Ising star of four spins with a uniform cavity mode

With Pauli matrices X, Y, Z, and no cut-off on the quanta, whose energy is the unit,
H = h + a†a + gV(a + a†), g = 0.6,
h = 0.5(X₁ + X₂ + X₃ + X₄) + Z₁Z₂ + Z₁Z₃ + Z₁Z₄,
V = Z₁ + Z₂ + Z₃ + Z₄.
Enclose the lowest energy E.

Bounds are rounded outwards (lower ones down, upper ones up). Gaps come from the printed numbers.

h has the lowest level −3.449. With |A|² = A†A, dropping |a + gV|² leaves h − 0.36V² ≥ −4.842, where
V² = 4 + 2(Z₁Z₂ + Z₁Z₃ + Z₁Z₄ + Z₂Z₃ + Z₂Z₄ + Z₃Z₄).
The bound ignores the commutators
C = [h, V] = −i(Y₁ + Y₂ + Y₃ + Y₄),
D = [V, C] = −2(X₁ + X₂ + X₃ + X₄),
C†C = 4 + 2(Y₁Y₂ + Y₁Y₃ + Y₁Y₄ + Y₂Y₃ + Y₂Y₄ + Y₃Y₄).

Eigenstates have ⟨[H, Va]⟩ = ⟨(C − V)a − gV²⟩ = 0. Adding cg times this and its adjoint turns the square into |a + g(1 − c)V − gcC|², and leaves h − g²[(1 + c²)V² − c(1 − c)D + c²C†C]. Its lowest level, a lower bound on E for any c, is at least −4.794 at c = 0.05, −4.769 at 0.1, −4.768 at 0.15, −4.789 at 0.2 and −4.831 at 0.25 (near the best of eleven values tried, 7 ms in all). For c = 0.15 the operator is
h − 0.3681V² + 0.0459D − 0.0081C†C = −1.5048 + 0.4082(X₁ + X₂ + X₃ + X₄) − 0.0162(Y₁Y₂ + Y₁Y₃ + Y₁Y₄ + Y₂Y₃ + Y₂Y₄ + Y₃Y₄) + 0.2638(Z₁Z₂ + Z₁Z₃ + Z₁Z₄) − 0.7362(Z₂Z₃ + Z₂Z₄ + Z₃Z₄).

The adiabatic bound works with the coordinate q = (a + a†)/2 instead. The zero-point energy of an oscillator of frequency κ gives a†a ≥ (1 − κ²)q² − (1 − κ)/2, and what is left can be minimized at each q. The lowest level of h + 1.2qV is concave in q, so it lies above its chords, and its slope is at most 4.8 in size. At q = 0, ±0.4, …, ±2.8 it is at least −3.45, −4.263, −5.175, −6.117, −7.087, −8.107, −9.289, −10.838. With κ = 0.15 the worst piece is −3.207 − 2.425q + 0.9775q² − 0.425, at q ≈ 1.240, so E ≥ −5.136. A finer and wider grid gives −5.135 at κ = 0.15, and a coherent state at q = 1.2 gives E ≤ −4.676.

Ritz gives −4.114 with 1 quantum, −4.429 with 2, −4.653 with 4 and −4.69862 with 8. From below, E ≥ x if every 16×16 pivot Fₙ = h + n − x − (n + 1)g²VFₙ₊₁⁻¹V is positive, where a completed square shows Fₙ ≥ n/2 for large n. With that and Ritz at 34 quanta, E is in [−4.6992950, −4.6992949] (40 ms). Relative to the shift from h's level (≈ 1.25) the gaps are 11% (square), 5.5% (commutator) and 35% (adiabatic).

uncertified means | h | V² | D | C†C
lowest level at c = 0 | −3.16 | 4.66 | 3.41 | 3.54
at c = 0.15 | −3.20 | 4.52 | 2.71 | 3.65
Ritz state, with ⟨a†a⟩ ≈ 1.4 | −3.22 | 4.29 | 2.11 | 4.23

As g varies, with the lower bounds on the left:
g | square | commutator (c) | adiabatic (κ) | E | coherent state
0.15 | −3.528 | −3.521 (0.15) | −3.688 (0.75) | [−3.514, −3.513] | −3.477
0.3 | −3.767 | −3.744 (0.15) | −4.036 (0.5) | [−3.719, −3.718] | −3.685
0.45 | −4.186 | −4.144 (0.15) | −4.501 (0.3) | [−4.101, −4.100] | −4.075
0.6 | −4.842 | −4.768 (0.15) | −5.135 (0.15) | [−4.700, −4.699] | −4.676
0.9 | −10.129 | −10.112 (0.03) | −10.565 (0) | [−10.069, −10.068] | −10.058
1.2 | −20.112 | −20.107 (0.01) | −20.591 (0) | [−20.092, −20.091] | −20.088